Certifying the spin gap of an eight-site piece of the triangular lattice in the Hubbard model

The sites, with one orbital each, lie on a triangular grid:

 1   2   3   4
   5   6       7
     8

The 11 nearest-neighbour bonds are 1–2–3–4, 5–6, 1–5, 2–5, 2–6, 3–6, 4–7, 5–8 and 6–8. The Hamiltonian is H = −Σ tᵢⱼhᵢⱼ + U Σ nᵢ↑nᵢ↓, where hᵢⱼ = Σσ (c†ᵢσ cⱼσ + h.c.) hops along a bond. The hopping tᵢⱼ is 2 on 1–2 and 6–8, and 1 on the other bonds, with U = 3.

For eight electrons in this finite lattice model, E(S) is the lowest energy with total spin S. Which spin lies lowest, and by how much?

Bounds are rounded outwards (lower ones down, upper ones up). Gaps and percentages come from the rounded numbers.

The one-electron levels are −3.9136, −1.5616, −1.4142, −0.2376, 1, 1.4142, 2.1511 and 2.5616, so eight free electrons close a shell below a gap of 1.2376. Site by site, the frontier orbitals are (0.19, −0.15, −0.60, 0.15, 0.34, −0.15, 0.63, 0.19) at −0.2376 and (0, 0.27, 0, −0.53, −0.53, 0.27, 0.53, 0) at 1. The odd ring on sites 5, 6 and 8 puts the graph outside Lieb's theorem. The table has the first four of the five possible spins.

S | multiplets | free electrons | E(S) ≤ (numerical eigenvector)
0 | 1,764 | −14.25 | −9.145
1 | 2,352 | −13.02 | −8.571
2 | 720 | −10.19 | −7.046
3 | 63 | −6.48 | −4.366

The trial states suggest Δ = E(1) − E(0) ≈ 0.574, but a positive lower bound on Δ needs a lower bound on E(1) above −9.145. We minimize ⟨H⟩ over moments for which ⟨A†B⟩ is a positive semidefinite matrix, and verify the dual solution in interval arithmetic. The sector enters as ⟨A†Z⟩ = 0 for Z = Σnᵢ − 8 and the total Sᶻ − S and S⁺, which annihilate a multiplet's top state. Moments are averaged over the symmetry (1↔8, 2↔6). Rung 0 draws A and B from 1, cᵢσ, nᵢ, nᵢ↑nᵢ↓, cᵢ↑cᵢ↓ and the spins Sᵢ, and each later rung adds a family, all together with adjoints, spin-rotated images and i ↔ j.

rung | added | moments | seconds | E(0) ≥ | E(1) ≥ | Δ ≥ | Δ ≤
0 | – | 136 and 246 | 0.1 | −13.952 | −12.911 | −3.766 | 5.381
1 | nᵢ↓cᵢ↑ on the 8 sites | 188 and 350 | 0.1 | −9.716 | −9.037 | 0.108 | 1.145
2 | Sᶻᵢcⱼ↑ + S⁻ᵢcⱼ↓ on the 11 bonds | 421 and 852 | 0.7 | −9.316 | −8.732 | 0.413 | 0.745
3 | Sᶻᵢcₖ↑ + S⁻ᵢcₖ↓ on the 9 pairs i, k two bonds apart | 724 and 1559 | 2.7 | −9.243 | −8.679 | 0.466 | 0.672
4 | c†ⱼ↓cᵢ↑cᵢ↓ on the 11 bonds | 1159 and 2492 | 7.6 | −9.225 | −8.655 | 0.490 | 0.654
5 | nᵢcⱼ↑ on the 11 bonds | 1703 and 3618 | 20 | −9.183 | −8.612 | 0.533 | 0.612

Rung 1 is the first to prove Δ > 0, and the last bracket is 14% as wide as the expected gap. For the other spins, rung 1 without the condition on S⁺ gives E(S) ≥ −7.398 for all S ≥ 2. So the ground state is a singlet, and these bounds put every other spin at least 0.533 higher. Here the sectors are small enough for verified Cholesky factorizations of H − E. With the numerical eigenvectors they give −9.1458 ≤ E(0) ≤ −9.1457 and −8.5717 ≤ E(1) ≤ −8.5716, so 0.5740 ≤ Δ ≤ 0.5742. The differences of each rung's two lower bounds, 0.679, 0.584, 0.564, 0.570 and 0.571 from rung 1 on, are only estimates. At rung 3, a rotation-invariant mixture with only ⟨S²⟩ ≥ 2 has 724 moments and gives E(1) ≥ −9.135, a loss of 0.456. Keeping Sᶻ = 1 but dropping the condition on S⁺ gives −8.681, a loss of 0.002.

Some uncertified moments at rung 5, beside the symmetry-averaged trial states', are:

moment | S = 0, optimum | S = 0, trial | S = 1, optimum | S = 1, trial
⟨Sᶻ₁⟩ | 0.000 | 0.000 | 0.010 | 0.005
⟨Sᶻ₂⟩ | 0.000 | 0.000 | 0.038 | 0.037
⟨Sᶻ₃⟩ | 0.000 | 0.000 | 0.165 | 0.173
⟨Sᶻ₄⟩ | 0.000 | 0.000 | 0.030 | 0.008
⟨Sᶻ₅⟩ | 0.000 | 0.000 | 0.364 | 0.380
⟨Sᶻ₇⟩ | 0.000 | 0.000 | 0.345 | 0.353
⟨h₁₂⟩ | 1.493 | 1.500 | 1.646 | 1.674
⟨h₁₅⟩ | 0.931 | 0.946 | 0.548 | 0.528
⟨h₂₃⟩ | 0.908 | 0.910 | 0.587 | 0.555
⟨h₂₅⟩ | 0.386 | 0.382 | 0.310 | 0.297
⟨h₂₆⟩ | 0.381 | 0.377 | 0.386 | 0.377
⟨h₃₄⟩ | 0.831 | 0.808 | 1.197 | 1.226
⟨h₄₇⟩ | 1.445 | 1.469 | 0.912 | 0.926
electrons per orbital at −0.2376 | 1.713 | 1.734 | 1.041 | 1.018
electrons per orbital at 1.0000 | 0.276 | 0.264 | 0.823 | 0.832
electrons per orbital at 1.4142 | 0.122 | 0.112 | 0.299 | 0.298
electrons per orbital at 2.1511 | 0.067 | 0.065 | 0.079 | 0.077

For other values of U the first rungs give these lower bounds on Δ.

U | E(0) ≤ | E(1) ≤ | difference | rung 1 | rung 2 | rung 3 | rung 4
−8 | −37.422 | −31.832 | 5.590 | 3.721 | 4.215 | 4.435 | 4.710
−2 | −18.881 | −16.984 | 1.897 | 1.558 | 1.685 | 1.736 | 1.822
1 | −12.303 | −11.307 | 0.996 | 0.906 | 0.962 | 0.974 | 0.980
2 | −10.599 | −9.821 | 0.778 | 0.496 | 0.673 | 0.708 | 0.726
4 | −7.939 | −7.536 | 0.403 | −0.207 | 0.214 | 0.277 | 0.302
8 | −4.973 | −4.880 | 0.093 | −0.755 | −0.074 | −0.014 | 0.010
16 | −2.731 | −2.716 | 0.015 | −0.733 | −0.070 | −0.032 | −0.020